The spinless Salpeter equation for a particle of mass 1 in the cut-off Coulomb potential

In the continuum in three dimensions (ħ = c = 1), H = √(p² + 1) + V(r), with V = −1.2/(r + 10). Bound the lowest level E for ℓ = 0, 1 and 3. Gaps are relative to the binding energy below 1.

Bounds are rounded outwards (lower ones down, upper ones up). Gaps and other percentages come from the printed numbers.

Two local substitutes for the root give lower bounds. One is Herbst's inequality, which in the sector ℓ is |p| ≥ C/r with C = 2Γ(ℓ/2 + 1)²/Γ(ℓ/2 + ½)². It's applied after √(p² + 1) ≥ s|p| + √(1 − s²) for any s in [0, 1]. The other uses that the square root is operator monotone: for any φ(r), 1 + p² ≥ M = 1 + φ′ + (2ℓ + 2)φ/r − φ², so H ≥ V + √M if M ≥ 0. From above, the root lies below each tangent (1 + p² + μ²)/(2μ), which gives a Schrödinger operator, and Ritz's method can take it exactly in momentum space. All bounds are proved in interval arithmetic. Brackets show the gap to the best bound on the other side.

For ℓ = 0, where the binding energy is about 0.0549 (uncertified):
- With C = 2/π and s = 0.16, V + 0.16C/r ≥ −0.06027, with its minimum at r ≈ 4.1, and the mass adds about 0.98712, so E ≥ 0.9268 (33%).
- φ = 0.28r/(5 + r) gives M = 1 + 0.84/(5 + r) − 0.28r/(5 + r)² − 0.0784r²/(5 + r)² and E ≥ 0.9441 (1.9%), tightest at r ≈ 7.8.
- φ = 0.14r/(5 + r) + 0.187r/(10 + r) gives M = 1 + 0.42/(5 + r) + 0.561/(10 + r) − 0.14r/(5 + r)² − 0.0196r²/(5 + r)² − 0.05236r²/((10 + r)(5 + r)) − 0.187r/(10 + r)² − 0.034969r²/(10 + r)² and E ≥ 0.94502 (0.23%), tightest at r ≈ 6.2 and ∞.
- The best φ solves a Klein–Gordon problem: a validated node count shows 1 + p² ≥ max(0.9451415 − V, 0)², so E ≥ 0.9451415 (0.0040%).
- The nonrelativistic tangent μ = 1 adds 1 to the level of p²/2 + V, at most −0.05466112, so E ≤ 0.9453389 (0.36%).
- The tangent μ = 1.014 adds about 1.00009665 to the level of p²/2.028 + V, at most −0.05485347, so E ≤ 0.9452432 (0.19%).
- The radial function e^(−0.17r) has ⟨V⟩ ≈ −0.06799623 and ⟨p²⟩ = 0.0289, so Jensen's inequality would put its kinetic term below 1.01434709. Its momentum density, ∝ p²/(p² + 0.0289)⁴, gives about 1.01407841, so E ≤ 0.9460822 (1.7%).
- Polynomials of 4, 6 and 8 terms times e^(−0.3r) give E ≤ 0.945143721, 0.945143709 and 0.945143709 (1.1 s).
So 0.9451415 ≤ E ≤ 0.945143709, a gap of 0.0040%. The last Ritz step gained under 0.1% of that.

For ℓ = 1, where the binding energy is about 0.0381 (uncertified):
- With C = π/2 and s = 0.18, V + 0.18C/r ≥ −0.03178, with its minimum at r ≈ 9.4, and the mass adds about 0.98367, so E ≥ 0.9518 (27%).
- φ = 0.24r/(5 + r) gives M = 1 + 1.2/(5 + r) − 0.24r/(5 + r)² − 0.0576r²/(5 + r)² and E ≥ 0.96122 (1.9%), tightest at r ≈ 14.
- φ = 0.178r/(5 + r) + 0.0738r/√(400 + r²) gives M = 1 + 0.89/(5 + r) + 0.369/√(400 + r²) − 0.178r/(5 + r)² − 0.031684r²/(5 + r)² − 0.0262728r²/((5 + r)√(400 + r²)) − 0.00544644r²/(400 + r²) − 0.0738r²/(400 + r²)^(3/2) and E ≥ 0.961885 (0.12%), tightest at r ≈ 9.0 and 20.
- The best φ gives E ≥ 0.96193054 (0.0021%).
- The nonrelativistic tangent μ = 1 adds 1 to the level of p²/2 + V, at most −0.037901960, so E ≤ 0.96209804 (0.44%).
- The tangent μ = 1.014 adds about 1.000096647 to the level of p²/2.028 + V, at most −0.038099130, so E ≤ 0.96199752 (0.18%).
- The radial function r e^(−0.17r) has ⟨V⟩ ≈ −0.051903030 and ⟨p²⟩ = 0.0289, so Jensen's inequality would put its kinetic term below 1.014347081. Its momentum density, ∝ p⁴/(p² + 0.0289)⁶, gives about 1.014225861, so E ≤ 0.96232284 (1.0%).
- Polynomials of 4, 6 and 8 terms times r e^(−0.3r) give E ≤ 0.9619320998, 0.9619313290 and 0.9619313289 (1.6 s).
So 0.96193054 ≤ E ≤ 0.9619313289, a gap of 0.0021%. The last Ritz step gained under 0.1% of that.

For ℓ = 3, where the binding energy is about 0.0208 (uncertified):
- With C = 9π/8 and s = 0.17, V + 0.17C/r ≥ −0.01027, with its minimum at r ≈ 24, and the mass adds about 0.98544, so E ≥ 0.9751 (20%).
- φ = 0.183r/(5 + r) gives M = 1 + 1.647/(5 + r) − 0.183r/(5 + r)² − 0.033489r²/(5 + r)² and E ≥ 0.97890 (1.2%), tightest at r ≈ 26.
- φ = 0.199r/(5 + r) − 0.4494r/(100 + r²) gives M = 1 + 1.791/(5 + r) − 0.199r/(5 + r)² − 0.039601r²/(5 + r)² − 4.0446/(100 + r²) + 0.1788612r²/((5 + r)(100 + r²)) + 0.69683964r²/(100 + r²)² and E ≥ 0.9791501 (0.040%), tightest at r ≈ 16 and 32.
- The best φ gives E ≥ 0.97915821 (0.00069%).
- The nonrelativistic tangent μ = 1 adds 1 to the level of p²/2 + V, at most −0.020747540, so E ≤ 0.97925246 (0.45%).
- The tangent μ = 1.012 adds about 1.000071146 to the level of p²/2.024 + V, at most −0.020885990, so E ≤ 0.97918516 (0.13%).
- The radial function r³ e^(−0.15r) has ⟨V⟩ ≈ −0.0319065305 and ⟨p²⟩ = 0.0225, so Jensen's inequality would put its kinetic term below 1.011187421. Its momentum density, ∝ p⁸/(p² + 0.0225)¹⁰, gives about 1.0111532915, so E ≤ 0.97924677 (0.43%).
- Polynomials of 4, 6 and 8 terms times r³ e^(−0.25r) give E ≤ 0.979168737, 0.979158386 and 0.979158353 (2.0 s).
So 0.97915821 ≤ E ≤ 0.979158353, a gap of 0.00069%. The last Ritz step gained 23% of that.

The step from ℓ = 0 to ℓ = 1 is therefore between 0.0167868 and 0.0167899.